Eight impenetrable particles of unequal masses

Point particles of masses 3, 4, 1, 4, 3, 4, 3 and 4 keep that order in a hard box of length 1. H = −Σ(1/mᵢ)∂ᵢ², and ψ vanishes at every contact, so this is a billiard in an 8-simplex. Bound its ground energy E, in units of π².

Bounds are rounded outwards (lower ones down, upper ones up). Percentages come from the printed bounds.

Equal masses m are free fermions with E = 204/m, and adding mass lowers E, so 51 ≤ E ≤ 204.

Let s₀, …, s₈ be the gaps. Their product φ is positive, and its local energy Hφ/φ, whose minimum is a lower bound (Barta), is 2/(3s₀s₁) + 1/(2s₁s₂) + 2/(s₂s₃) + 1/(2s₃s₄) + 2/(3s₄s₅) + 1/(2s₅s₆) + 2/(3s₆s₇) + 1/(2s₇s₈). Apply AM–GM with the weights (6, 3, 8, 3, 5, 4, 4, 5)/38. The resulting monomial is least at s = (6, 9, 11, 11, 8, 9, 8, 9, 5)/76, so π²E ≥ 8×38³/(5⁵·6⁶·8²⁴·9²⁷·11²²·12¹⁰·15⁵·16⁴·18⁶·20⁵)^(1/38), or E ≥ 44.37.

Dropping the kinetic energy of every (k + 1)-th particle turns it into a wall that may stand anywhere. A block between walls costs e/length², and by Hölder the blocks together cost at least (Σ∛e)³. Unequal blocks are triangles and tetrahedra, certified by finite elements. Their e and all cube roots are rounded down.

k | frozen particles | blocks' masses and e | cost
1 | 1, 3, 5, 7 | (4) 1/4; (4) 1/4; (4) 1/4; (4) 1/4 | (0.629 + 0.629 + 0.629 + 0.629)³ ≥ 15.92
1 | 2, 4, 6, 8 | (3) 1/3; (1) 1; (3) 1/3; (3) 1/3 | (0.693 + 1 + 0.693 + 0.693)³ ≥ 29.18
2 | 1, 4, 7 | (4, 1) 2.812; (3, 4) 1.450; (4) 1/4 | (1.411 + 1.131 + 0.629)³ ≥ 31.88
2 | 2, 5, 8 | (3) 1/3; (1, 4) 2.812; (4, 3) 1.450 | (0.693 + 1.411 + 1.131)³ ≥ 33.85
2 | 3, 6 | (3, 4) 1.450; (4, 3) 1.450; (3, 4) 1.450 | (1.131 + 1.131 + 1.131)³ ≥ 39.06
3 | 1, 5 | (4, 1, 4) 6.027; (4, 3, 4) 3.835 | (1.819 + 1.565)³ ≥ 38.75
3 | 2, 6 | (3) 1/3; (1, 4, 3) 6.896; (3, 4) 1.450 | (0.693 + 1.903 + 1.131)³ ≥ 51.77
3 | 3, 7 | (3, 4) 1.450; (4, 3, 4) 3.835; (4) 1/4 | (1.131 + 1.565 + 0.629)³ ≥ 36.75
3 | 4, 8 | (3, 4, 1) 6.896; (3, 4, 3) 4.304 | (1.903 + 1.626)³ ≥ 43.94

Each particle moves in k of its k + 1 rows, so E ≥ 15.92 + 29.18 ≥ 45.10, E ≥ (31.88 + 33.85 + 39.06)/2 ≥ 52.39 and E ≥ (38.75 + 51.77 + 36.75 + 43.94)/3 ≥ 57.07. From above, try Πsᵃ, with a power a for each gap.

gap | adjacent Σ1/m | a | Σ(1/m)/(2a − 1) | mean s
s₀ | 1/3 | 5/4 | 2/9 | 3.5/37 = 0.095
s₁ | 1/3 + 1/4 = 7/12 | 3/2 | 7/24 | 4/37 = 0.108
s₂ | 1/4 + 1 = 5/4 | 2 | 5/12 | 5/37 = 0.135
s₃ | 1 + 1/4 = 5/4 | 2 | 5/12 | 5/37 = 0.135
s₄ | 1/4 + 1/3 = 7/12 | 3/2 | 7/24 | 4/37 = 0.108
s₅ | 1/3 + 1/4 = 7/12 | 3/2 | 7/24 | 4/37 = 0.108
s₆ | 1/4 + 1/3 = 7/12 | 3/2 | 7/24 | 4/37 = 0.108
s₇ | 1/3 + 1/4 = 7/12 | 3/2 | 7/24 | 4/37 = 0.108
s₈ | 1/4 | 5/4 | 1/6 | 3.5/37 = 0.095

With Σ(2a + 1) = 37 and the fourth column's sum, Dirichlet's integral gives π²E ≤ 36×35×(193/72)/4. A polynomial factor improves on it:

degree | terms | E ≤ | excess over 57.07 | time
0 | 1 | 85.56 | 50% | 10 ms
1 | 9 | 84.68 | 48% | 7 ms
2 | 45 | 78.38 | 37% | 10 ms
3 | 165 | 76.64 | 34% | 60 ms

So 57.07 ≤ E ≤ 76.64, where the lower bound is that of k = 3. The last trial state has the mean gaps (0.090, 0.109, 0.141, 0.142, 0.110, 0.109, 0.109, 0.108, 0.082).